The best shape of cluster for the depleted Kondo model on the square lattice at n = 1

Spin-½ electrons move on an infinite two-dimensional lattice with sites A and B in each cell. Each site i of kind B also has a localized spin ½, labelled i′. Each cell's bonds, with the far end's cell offset in brackets, are A–B, B–A(1,0), B–A(0,1), B–A(1,1). Each site has four bonds.

  H = −Σ_bonds t T_ij + Σ_sites J_K S_i·S_i′,

with T_ij = Σ_σ (c†_iσ c_jσ + h.c.) and S_i the spin at i. Here t = 1; J_K = 0 on A; J_K = −4 on B. There is n = 1 electron per site, and e is the ground-state energy per site.

Which of these clusters of four sites gives the highest lower bound on e? Sites are named by position, so B10 is site B of cell (1,0).
  (a) A00 B00 A01 B01
  (b) A00 B00 A01 A10
  (c) B00 B01 B10 A11
  (d) B00 A01 B01 A11

Bounds are rounded outwards (lower ones down, upper ones up), and a tiny safety margin can shift even round values. Gaps come from the printed numbers.

Averaging a ground state over the lattice's symmetries keeps its energy and gives equivalent terms equal means. So if a cluster operator h has the same total coefficient, for each type of term, as one cell of H, then 2e = ⟨h⟩, which is at least the lowest level λ of h over all sectors of particle number and Sᶻ. Particle–hole symmetry makes a chemical potential unnecessary. A cluster's means refer to the lowest state of h, or to a mixture if there are several. A cell has four bonds, so with the sites numbered as listed, equal weights are:
cluster | bonds | shape | weight of a bond | of a site (A, B)
(a) | 12 23 34 | path | 4/3 | 1/2, 1/2
(b) | 12 23 24 | star | 4/3 | 1/3, 1
(c) | 14 24 34 | star | 4/3 | 1, 1/3
(d) | 12 14 23 34 | 4-ring | 1 | 1/2, 1/2

Upper bounds come from trial states. Uncorrelated sites, filled at random so as to minimize just the on-site terms, have energy −0.5. A Fermi sea among frozen local spins (a net spin of 0.26 per site) gives e ≤ −1.7599. Separate strips holding 3/4 of the bonds, in matrix-product states of bond dimension 50, give e ≤ −1.6043. A gap is the distance from a lower bound to −1.7599, relative to the energy −0.5 + 1.7599 = 1.2599 gained over the uncorrelated sites.

N lists the particle numbers in one optimal mixture, with uncertified probabilities.
cluster | equal weights | optimized weights | gap | N | seconds
(a) | −3.0845 | −2.9256 | 93% | 4 | 0.1
(b) | −2.4216 | −2.4216 | 53% | 2 (0.066), 3 (0.267), 4 (0.333), 5 (0.267), 6 (0.067) | <0.1
(c) | −2.6521 | −2.6521 | 71% | 4 | <0.1
(d) | −2.2766 | −2.2766 | 41% | 3 (0.25), 4 (0.50), 5 (0.25) | <0.1

Cluster (d) is best either way. Here a cluster with more bonds always gives the better optimized bound. Reweighting helps (a) most, by 0.1589.

The weights of (a) round to
  h = −1.99 T_12 − 2 T_23 − 0.01 T_34 − 3.99 S_2·S_2′ − 0.01 S_4·S_4′.
With 0, 1, 2, … electrons the lowest levels are about 0.00, −3.36, −5.837, −5.845, −5.851, −5.845, −5.837, −3.36, 0.00. The proved minimum gives e ≥ −5.8512/2 = −2.9256.

For (d) the weights round to
  h = −4(T_12 + T_14 + T_23 + T_34)/4 − 4(S_1·S_1′ + S_3·S_3′)/2.
The levels are about 0.00, −2.27, −4.22, −4.553, −4.553, −4.553, −4.22, −2.27, 0.00. The proved minimum gives e ≥ −4.5532/2 = −2.2766.

The gap 0.5167 of (d) splits among the terms of H by the difference of their uncertified means:
term | coefficient per site | mean in the bound | in the best trial state | part of the gap
T_ij | −2 | 0.9886 | 0.7705 | 0.4362
S_i·S_i′ on B | −2 | 0.1497 | 0.1095 | 0.0804
These approximate parts add up to 0.5166.

Two shapes can share H, each adding its own λ. Pairing (d) with (a), (b) or (c) gains nothing at this precision.

Result: −2.2766 ≤ e ≤ −1.7599, a gap of 41%. The lower bound comes from cluster (d), as worked above.

With J_K set to zero, the optimized bounds become (a) −2.8285, (b) −2.3095, (c) −2.3095 and (d) −2.0001, so the lead is unchanged.